A bulk donor with Rashba coupling, in a Zeeman field

In effective atomic units, H = ½p² + 0.2(σ_xp_y − σ_yp_x) − ½σ_z − 1/r, with Pauli matrices σ. Enclose E, the lowest level with J_z = L_z + σ_z/2 = −1/2 and odd parity in z, in the 3D continuum.

Bounds are rounded outwards (lower ones down, upper ones up). Gaps and percentages come from the printed numbers.

Without the attraction, H₀ has the lowest band ½p² − √((0.2p_y)² + (0.2p_x)² + 0.5²). At its minimum the spin lies along the field, and the energy is E₀ = −0.5.

Absorbing the coupling into a matrix gauge field costs at most (0.04 + 0.04)/2, so the diamagnetic inequality in z > 0 gives E ≥ −0.125 − 0.04 − 0.5 = −0.665. Giving 0.46p² to the attraction puts its lowest level in this sector, n = 2, at −0.125/0.92. Then the band of H₀ − 0.46p² starts at −0.5. Together, E ≥ −0.63587. From above, the trial function r e^(−λr) with nℓ, m, spin = 2p, 0, ↓ has ⟨H⟩ = 0.5λ² − 0.5λ + 0.5, and λ = 0.5 gives E ≤ 0.375.

To prove E ≥ ε, show that H − ε has no negative eigenvalue. For a share t of the kinetic energy, write H − ε = [t(p² + λ²)/2 − 1/r] + W. The bracket is diagonal in the Sturmians, which are Coulomb functions with the common exponent λ and ⟨1/r⟩ = 1. Its entries are tλn − 1, with n = radial nodes + ℓ + 1, so only the first few are negative. If W ≥ 0, then W ≥ WP(PWP)⁻¹PW for any projector P (Aronszajn), and with P on a few Sturmians that leaves a finite matrix. For one function φ, with w = ⟨s, Wφ⟩ on each Sturmian s, the determinant changes sign, so that one negative eigenvalue is lifted, if ⟨φ, Wφ⟩ + Σw²/(tλn − 1) < 0. Sturmians left out of a table have w = 0.

Take t = 0.9, λ = 0.4 and ε = −0.573. Then the band of H₀ − 0.45p² starts at −0.5. That is at least ε + tλ²/2 = −0.501, so W ≥ 0. For the single Sturmian φ with nℓ, m, spin = 2p, 0, ↓,
  Wφ = [0.08/r + 0.493 + 0.2(σ_xp_y − σ_yp_x) − ½σ_z]φ.
The table has each operator's element between s and φ at λ = 1. By scaling, w is their sum with the weights 0.493/0.4 = 1.2325, 0.2 and −0.5/0.4 = −1.25, plus 0.08 for s = φ.
s (nℓ, m, spin) | overlap | σ_xp_y − σ_yp_x | σ_z | w | tλn − 1 | w²/(tλn − 1)
2p, 0, ↓ | 2 | 0 | −2 | 5.045 | −0.28 | −90.90
3p, 0, ↓ | −1 | 0 | 1 | −2.483 | 0.08 | 77.07
3d, −1, ↑ | 0 | −√2 | 0 | −0.2828 | 0.08 | 0.9997
The last column and ⟨φ, Wφ⟩ = 5.045 add up to −7.8 < 0. That lifts the bracket's only negative entry, so E ≥ −0.573.

Now P takes all Sturmians with n ≤ N. The upper bound is Rayleigh–Ritz's in the same shells, with its own λ, and both are checked in interval arithmetic.
N | functions | λ | t | lower | upper | gap/binding | seconds, given λ
2 | 1 | 0.4 | 0.9 | −0.573 | 0.38 | 16 | 0.009
3 | 3 | 0.35 | 0.93 | −0.5653 | −0.55751 | 0.13 | 0.009
4 | 6 | 0.4 | 0.73 | −0.55864 | −0.558263 | 0.0065 | 0.009
6 | 15 | 0.4 | 0.72 | −0.5583481 | −0.5583392 | 1.5e-4 | 0.01
8 | 28 | 0.5 | 0.46 | −0.558340513 | −0.558340367 | 2.5e-6 | 0.01
11 | 55 | 0.5 | 0.46 | −0.55834044528 | −0.55834044488 | 6.9e-9 | 0.01
The binding energy obeys 0.05834044488 ≤ E₀ − E ≤ 0.05834044528, and relative gaps use its lower end. The earlier lower bounds fall short of the best upper one by 183% (diamagnetic inequality), 133% (shared kinetic energy) and 25% (one-function projection).

Perturbation theory from −1/8 adds 0.5 at first order, and −0.04 (ℓ = 2) at second order. Its total, 0.335, is above the best upper bound by 1530% of the binding energy.

Keeping only the lowest angular momenta, at N = 6 and the same λ, with t searched afresh:
max ℓ | its weight in ψ at N = 11 (uncertified) | lower | upper
1 | 0.0022 | −0.568 | 0.38
2 | 0.9965 | −0.5653 | −0.55752
3 | 8.1e-4 | −0.558364 | −0.558312
4 | 4.7e-4 | −0.558354 | −0.5583386

The best Ritz function's moments (uncertified), with the first trial's in brackets, are ⟨1/r⟩ ≈ 0.117 (0.250), ⟨r⟩ ≈ 9.99 (5.00), ⟨σ_xp_y − σ_yp_x⟩ ≈ −0.0294 (0) and ⟨σ_z⟩ ≈ 0.994 (−1.00).

Other levels, bounded the same way:
sector | level | lower | upper | level − E ≥ | ≤
J_z = 1/2, even in z | 1 | −1.014563 | −1.014543 | −0.456223 | −0.456202
J_z = −1/2, even in z | 1 | −0.637569 | −0.637568 | −0.079229 | −0.079227
J_z = 3/2, even in z | 1 | −0.632335 | −0.632334 | −0.073995 | −0.073993

The sector's lowest level of H + gσ_z is concave in g, and its slope is the mean ⟨σ_z⟩. So the chords between lower bounds at ±g and E ≤ −0.55834044488 enclose that mean.
g | lower at g | lower at −g | mean ≥ | ≤
0.1 | −0.45912011271 | −0.65784018840 | 0.9922 | 0.9950
0.01 | −0.54840276052 | −0.56828079336 | 0.99376 | 0.99404
0.002 | −0.55635268967 | −0.56032830738 | 0.993877 | 0.993932